A moment bootstrap for the spinless t–V model on the Bernal bilayer of honeycomb lattices at n = 1/2

Spinless fermions move on an infinite two-dimensional lattice with sites A, B, C and D in each cell. Each cell's bonds, with the far end's cell offset in brackets, are of two types:
  α (in the layers): A–B, C–D, B–A(1,0), D–C(1,0), B–A(0,1), D–C(0,1)
  β (between the layers): B–C
Coordination numbers are 3 for A and D, and 4 for B and C.

  H = Σ_bonds [−t T_ij + V q_i q_j],

with T_ij = c†_i c_j + h.c. and q_i = n_i − ½. Here t = 1 and V = 1.5. There are n = 1/2 fermions per site, or 2 per cell, and e is the ground-state energy per site. Which families of operators raise the lower bound on e most?

Bounds on e are rounded outwards (lower ones down, upper ones up). Gaps and percentages come from the rounded bounds.

For any operators O_a, the matrix ⟨O_a† O_b⟩ is positive semidefinite. The expectation values (moments) of a ground state averaged over the symmetries of H, particle–hole included, obey this. So the least energy of all symmetric moments that do, and that have the given density, is a lower bound, which a sum of squares certifies. Sites are named by position, so B10 is site B of cell (1,0). The equations of motion
  [c(A11), H] = −[c(B01) + c(B10) + c(B11)] + 1.5 [q(B01) + q(B10) + q(B11)] c(A11),
  [c(B00), H] = −[c(A00) + c(C00) + c(A01) + c(A10)] + 1.5 [q(A00) + q(C00) + q(A01) + q(A10)] c(B00)
suggest which O to try.

Positive density matrices on single bonds, kept throughout, give e ≥ −2.4063. At that optimum the amplitudes g = ⟨c†_i c_j⟩ around site B have Σg² = 4 × 0.500² ≈ 1.000, above Pauli's limit ⟨n⟩(1 − ⟨n⟩) = 0.500 × 0.500 ≈ 0.250. Operators are taken from windows: those of radius 0 to 4, counted in bonds, around the sites B00 C00 hold 2, 8, 20, 38 and 62 sites. Taking as O every c_i and c†_i in the largest window gives −1.4959. With windows of radius 0, 1, 2, 3 and 4 this bound is −2.4063, −1.5577, −1.5406, −1.5010 and −1.4959.

Upper bounds come from trial states. Uncorrelated sites, filled at random, have energy 0. A Hartree–Fock state (densities that differ by up to 0.68 on equivalent sites) gives e ≤ −1.0406. Separate strips holding 19/21 of the bonds, in matrix-product states of bond dimension 50, give e ≤ −1.0028. A gap is the distance from a lower bound to −1.0406, relative to the energy 1.0406 gained over the uncorrelated sites.

Each round now tries every remaining family and keeps the best. One-site operators fill the window of radius 4, and the others that of radius 3, which has 49 bonds. Here a pair i, j is a bond; a triple i, j, k is any three connected sites; l is two bonds from i. Adjoints are included. The 6-site ρ is the density matrix of the sites B00 C00 D00 A01 B01 C01. A ground state also has ⟨[H, O]⟩ = 0, which is tried for number-conserving O of low degree whose equation needs no new moments. Each entry is the rise of the rounded lower bound, in percent of the distance 0.4553 from −1.4959 to the upper bound, and 0 stands for anything under 0.05.
family | new moments at first | round 1 | round 2
{n_i, c†_i c_j} | 157 | 56.1 | 3.3
c_i c_j | 54 | 0 | 0
q_i c_j | 178 | 85.4 | kept
q_i q_j | 54 | 0 | 0
c_i c_j c_k | 146 | 0 | 0
c†_i c_l | 508 | 0 | 0
c_i c_l | 263 | 0 | 0
6-site ρ | 84 | 27.8 | 0
⟨[H, O]⟩ = 0 | 0 | no equations | 0.1
Most of what {n_i, c†_i c_j} offered in round 1 is also supplied by q_i c_j. Most of what 6-site ρ offered in round 1 is also supplied by q_i c_j.

In the ladder each row adds to those above it. The last columns are some uncertified means at one optimum. Sums and limits use their unrounded values.
added | moments | largest matrix | seconds for this solve alone | lower bound | gap | T_ij on α | q_i q_j on α | T_ij on β | q_i q_j on β | Σg² | Pauli's limit
bonds only | 4 | 2 | <0.1 | −2.4063 | 131% | 1.000 | −0.250 | 1.000 | −0.250 | 1.000 | 0.250
c_i | 33 | 62 | <0.1 | −1.4959 | 44% | 0.502 | −0.250 | 0.344 | −0.250 | 0.219 | 0.250
q_i c_j | 211 | 160 | 0.5 | −1.1069 | 6.4% | 0.436 | −0.149 | 0.287 | −0.124 | 0.163 | 0.250
{n_i, c†_i c_j} | 362 | 161 | 1 | −1.0918 | 4.9% | 0.436 | −0.143 | 0.302 | −0.106 | 0.165 | 0.250

From the bound −1.0918 after round 2, leaving out c_i costs 0.1562; q_i c_j costs 0.1487; {n_i, c†_i c_j} costs 0.0151.

The gap 0.0512 of the best bound splits among the terms of H by the difference of their uncertified means:
term | coefficient per site | mean in the bound | in the best trial state | part of the gap
T_ij on α bonds | −1.5 | 0.436 | 0.395 | 0.062
q_i q_j on α bonds | 2.25 | −0.143 | −0.145 | −0.005
T_ij on β bonds | −0.25 | 0.302 | 0.306 | −0.001
q_i q_j on β bonds | 0.375 | −0.106 | −0.120 | −0.005

Result: −1.0918 ≤ e ≤ −1.0406, a gap of 4.9%.